Second-order bounds on the dipole moment μ_y of nitramide

Nitramide, H₂N₂O₂, has the SMILES N[N+](=O)[O-], whose order numbers its heavy atoms. The conformer taken has these (x, y, z) in Å: N1 (0, 0.22, −0.74), N2 (0, 0.06, 0.64), O3 (1.10, 0.03, 1.18), O4 (−1.10, 0.02, 1.18), H on N1 (−0.86, −0.16, −1.13), H on N1 (0.86, −0.16, −1.13). Ĥ is the Coulomb Hamiltonian of 8 electrons (24 more are frozen) in 7 orbitals: 13a² 14a² 15a² 16a² of Hartree–Fock (RHF) in cc-pVDZ, and the span of their 3 most occupied MP2 natural virtuals. Its rounded integrals define a finite-basis problem, not the continuum one. Energies are in Eh, with totals counted from E(RHF) = −259.662 Eh. The Fock levels are 13a −0.524, 14a −0.498 (50% on O3), 15a −0.490 (68% on N1), 16a −0.462, 17a 0.235 (46% on N2), 18a 0.847 and 19a 1.012. Percentages are uncertified weights of orbitals on atoms and, below, of vectors in excitations i → a of the RHF determinant (only the largest are listed).

ψ is the lowest of 490 ¹A states (in C₁), and A is the dipole moment μ_y, Σqy over all charges q, about the centre of nuclear charge (in D). Operators are projected on these states. Enclose ⟨A⟩ in ψ with a width quadratic in the error of the trial states φ: the normalized Møller–Plesset wavefunctions through a given order. A sharp floor under the second level may be used. Bounds are rounded outwards. Widths are taken from the printed bounds; other table entries, intermediate steps and diagnostics use unrounded values.

As exceptions, shares of the width and ratios quoted in the text come from the printed numbers. The bound s on the sine of φ's angle to ψ is rounded up.

The one-electron matrix of A has the rounded eigenvalues −1.228, 0.006, 0.067, 0.091, 0.123, 0.272, 0.333, and the frozen electrons add 0.171. Filling the unrounded ones from either end with 4 pairs gives A₋ = −1.96 ≤ A ≤ A₊ = 1.81. The second ¹A level (93% 14a → 17a), rounded down, is β = 0.244. A verified Cholesky factorization of Ĥ − β plus a rank-one term proves that only ψ lies below it (this step needs the whole matrix, and is not timed below). Let E and a be the means in φ, r = (Ĥ − E)φ, σ = ‖r‖ and f = (A − a)φ. By Temple and Eckart, the sine of φ's angle to ψ is at most s = σ/√(σ² + (β − E)²).

For x ⊥ φ, subtracting [Ĥ, |x⟩⟨φ| − |φ⟩⟨x|] from A leaves ⟨A⟩ unchanged since ψ is an eigenstate (the hypervirial theorem). In φ, the mean becomes a′ = a − 2⟨r, x⟩ and the spread ρ = ‖f − Kx‖, where K is Ĥ − E projected off φ. Splitting ψ along and across φ then puts ⟨A⟩ between a′ ∓ 2sρ + s²(A∓ − a′ ∓ 2σ‖x‖), and solving Kx ≈ f removes the term linear in s.

Order 3 has E = −0.0704 and σ = 0.008731, so s = 0.008731/√(0.008731² + 0.3144²) ≈ 0.0278. It has a = −1.09792, ‖f‖ = 0.4994 and ⟨r, f⟩ = 0.000422. On f, K has mean 0.50578 and root mean square 0.54647, so the best multiple is x = (0.50578/0.54647²) f = 1.69 f, with ρ = 0.4994×√(1 − (0.50578/0.54647)²) ≈ 0.189. With x minimizing ρ among m vectors f, Kf, …:
m | ms | ρ | ‖x‖ | a′ | 2sρ | lower | upper
0 | – | 0.499 | 0 | −1.09792 | 0.0277 | −1.127 | −1.067
1 | 2 | 0.189 | 0.846 | −1.09936 | 0.0105 | −1.111 | −1.086
2 | 7 | 0.0824 | 1.01 | −1.10001 | 0.00457 | −1.106 | −1.093
4 | 12 | 0.0173 | 1.07 | −1.10045 | 0.000963 | −1.1021 | −1.0972
8 | 18 | 0.00271 | 1.07 | −1.10054 | 0.000151 | −1.1014 | −1.0981
16 | 25 | 1.50×10⁻⁵ | 1.07 | −1.10053 | 8.33×10⁻⁷ | −1.1013 | −1.0982

At m = 8 the bounds are −1.10054 − 0.000151 − 0.000771×(0.859 + 0.019) and −1.10054 + 0.000151 + 0.000771×(2.911 + 0.019). The two terms in ρ are then 9.2% of the width, against 92% at m = 0. The last x is 73% 15a → 17a and 17% 13a → 17a, and its largest contributions to a′ − a are −0.0011 (16a² → 17a²), −0.00050 (13a → 17a) and −0.00047 (15a → 17a).

Diagonalization gives −1.1005321, from which these errors are counted. Each row uses the first m within 15% of its best width, and the last column divides its width by 0.0217, the distance from RHF's −1.0788 to the uncertified true −1.1005 (A₋ or A₊ marks a bound no better than that):
φ | dimension | σ | s | error of a | of the last a′ | width at m = 0 | m used | lower | upper | relative width
RHF | 1 | 0.358 | 0.827 | 0.022 | −0.0071 | 3.8 | 0 | A₋ | 1.8 | 170
order 1 | 91 | 0.0999 | 0.307 | 0.021 | −0.00080 | 0.99 | 4 | −1.22 | −0.78 | 20
order 2 | 420 | 0.0252 | 0.0799 | 0.0063 | −1.3×10⁻⁵ | 0.19 | 8 | −1.107 | −1.081 | 1.2
order 3 | 490 | 0.00873 | 0.0278 | 0.0026 | 1.2×10⁻⁶ | 0.060 | 8 | −1.1014 | −1.0981 | 0.15
order 4 | 490 | 0.00328 | 0.0105 | 0.0013 | −3.4×10⁻⁷ | 0.022 | 16 | −1.10063 | −1.10021 | 0.019
order 6 | 490 | 0.000499 | 0.00159 | 0.00028 | −4.6×10⁻⁸ | 0.0033 | 16 | −1.1005344 | −1.1005247 | 0.00045

For RHF the commutator gains less than 15%. From order 1 to order 6, s falls 190-fold, the plain width 300-fold and the corrected one 45000-fold. The RHF value, −1.07884125, is first excluded by order 2, and order 6 proves that correlation in this space lowers ⟨A⟩ by 0.0216834 to 0.0216932 D. ⟨A⟩ is negative, as order 1 is the first to prove. Of the uncertified shift, −0.0217, changes of occupation (chiefly 13a −0.011, 14a −0.016, 16a −0.055, 17a +0.060 and 18a +0.017) supply 0.0001. The other −0.0218 is off-diagonal, A_pq times the density matrix, with its largest terms from 15a–17a (2×0.328×(−0.0195) ≈ −0.013), 13a–17a (2×0.177×(−0.0164) ≈ −0.0058) and 13a–15a (2×0.441×(−0.00276) ≈ −0.0024).

Changing N2–O4 from 1.23 Å (moving its two sides rigidly), with new orbitals, order 6 gives:
N2–O4 | RHF | range | s | m | ρ | a′ | lower | upper
1.10 Å | −1.108 | [−2.43, 2.39] | 0.0013 | 16 | 6.5×10⁻⁵ | −1.1199306 | −1.1199328 | −1.1199252
1.40 Å | −1.047 | [−2.46, 2.42] | 0.0043 | 16 | 0.00016 | −1.071934 | −1.071961 | −1.071868
1.50 Å | −1.036 | [−2.47, 2.43] | 0.011 | 16 | 0.00011 | −1.05006 | −1.05023 | −1.04965

So ⟨A⟩ rises at each step from 1.10 Å to 1.50 Å.